Effective mass along ∇y from the ground state's density, in a rectangular lattice with plane group pm

In the infinite continuum, H = −∇² + (∇²√ρ)/√ρ has ground state √ρ, where

ρ = 1 − 0.1 C₁ + 0.15 C₂ − 0.5 C₃
C₁ = sin y
C₂ = cos x cos y
C₃ = cos x sin y

The coordinates are the phases of the reciprocal basis vectors, in which ∇² = ∂x² + 0.5∂y². For small k along ∇y the lowest band is φ|k|². Bound φ = m/m*, which is also a mean-field condensate's superfluid fraction at this density.

Bounds are rounded outwards (lower ones down, upper ones up). Percentages come from the printed numbers.

For periodic u, the state √ρ exp(iκ(y + u)) has energy κ²J, where J = ⟨ρ|∇(y + u)|²⟩ is a mean over the cell. The best u is exact to order κ², so φ = min J/0.5. Subdividing the cell proves 0.38 ≤ ρ ≤ 1.62, so φ ≥ 0.38. By Cauchy–Schwarz, any conserved current also gives a lower bound. A uniform one gives φ ≥ 1/⟨1/ρ⟩ ≥ 0.91, and straight streamlines (Leggett) the mean of each line's harmonic mean, φ ≥ 0.92. At fixed y, ρ averages to 1 − 0.1 sin y, so the best u(y) gives the harmonic mean of that, φ ≤ 0.995.

Any u has a residual r = ∇·ρ∇(y + u), and correcting it would lower J by exactly ⟨r (−∇·ρ∇)⁻¹ r⟩. Replacing ρ there by its extremes puts the minimum between J − R/0.38 and J − R/1.62, where R = ⟨r (−∇²)⁻¹ r⟩. These eleven waves are needed, with −∇²f = tf:

wave | t | mean square
f₁ = cos y | 0.5 | 1/2
f₂ = cos x cos y | 1.5 | 1/4
f₃ = cos x sin y | 1.5 | 1/4
f₄ = cos x | 1 | 1/2
f₅ = cos 2y | 2 | 1/2
f₆ = sin 2y | 2 | 1/2
f₇ = cos x cos 2y | 3 | 1/4
f₈ = cos x sin 2y | 3 | 1/4
f₉ = cos 2x | 4 | 1/2
f₁₀ = cos 2x cos 2y | 6 | 1/4
f₁₁ = cos 2x sin 2y | 6 | 1/4

∇y·∇C₁ = 0.5 f₁, ∇y·∇C₂ = −0.5 f₃ and ∇y·∇C₃ = 0.5 f₂. So u = 0 has r = −0.05 f₁ − 0.25 f₂ − 0.075 f₃ and R = 0.05²×(1/2)/0.5 + 0.25²×(1/4)/1.5 + 0.075²×(1/4)/1.5 ≈ 0.013854, giving 0.927 ≤ φ ≤ 0.983. Next vary u in f₁, f₂ and f₃.

−∇·(C₁∇f₁) = (1/2) f₆
−∇·(C₂∇f₁) = (1/2) f₇
−∇·(C₃∇f₁) = (1/2) f₈
−∇·(C₁∇f₂) = f₈
−∇·(C₂∇f₂) = (1/4) f₅ + (1/2) f₉ + (3/4) f₁₀
−∇·(C₃∇f₂) = (1/4) f₆ + (3/4) f₁₁
−∇·(C₁∇f₃) = (1/2) f₄ − f₇
−∇·(C₂∇f₃) = (1/4) f₆ + (3/4) f₁₁
−∇·(C₃∇f₃) = −(1/4) f₅ + (1/2) f₉ − (3/4) f₁₀

With coefficients c₁, c₂ and c₃, J = 0.5 + 0.05 c₁ + 0.125 c₂ + 0.0375 c₃ + 0.25 c₁² + 0.375 c₂² + 0.375 c₃². Near its minimum, u = −0.1 f₁ − 0.17 f₂ − 0.05 f₃ has J ≈ 0.48615 and
r = 0.005 f₂ − 0.0025 f₄ + 0.012625 f₅ − 0.024375 f₆ + 0.0125 f₇ − 0.042 f₈ + 0.00025 f₉ + 0.037875 f₁₀ − 0.058125 f₁₁.
Then R ≈ 0.000556 (its largest parts being 27% from f₆, 26% from f₈ and 25% from f₁₁), so 0.9693 ≤ φ ≤ 0.9717. The best u has the symmetry of ∇y·∇ρ, and all such waves up to a cutoff give:

symmetrized waves in u | J/0.5 ≤ | φ ≥ | φ ≤ | width/(1 − φ) | time
5 with t ≤ 1.5 | 0.9723 | 0.9694 | 0.9717 | 7.9% | 0.7 ms
14 with t ≤ 4.5 | 0.97157 | 0.97043 | 0.97130 | 3.0% | 0.4 ms
33 with t ≤ 12.5 | 0.971079 | 0.971052 | 0.971073 | 0.073% | 0.7 ms
75 with t ≤ 29.5 | 0.97106691 | 0.97106685 | 0.97106690 | 0.00017% | 1 ms

So 1.02979516 ≤ m*/m ≤ 1.02979522. Second order in ρ − 1 gives 1 − 0.013854/0.5, which is provably too high, by about 4.2% of 1 − φ. Along ∇x, φ lies in [0.9522, 0.9523], so that direction is heavier.

Changing the modulation gives:

ρ | second order | certified φ
1 − 0.05 C₁ + 0.075 C₂ − 0.25 C₃ | 0.9931 | [0.9930, 0.9931]
1 + 0.15 C₂ − 0.5 C₃ | 0.9773 | [0.9765, 0.9766]
1 − 0.1 C₁ − 0.5 C₃ | 0.9742 | [0.9730, 0.9731]
1 − 0.1 C₁ + 0.15 C₂ | 0.9931 | [0.9930, 0.9931]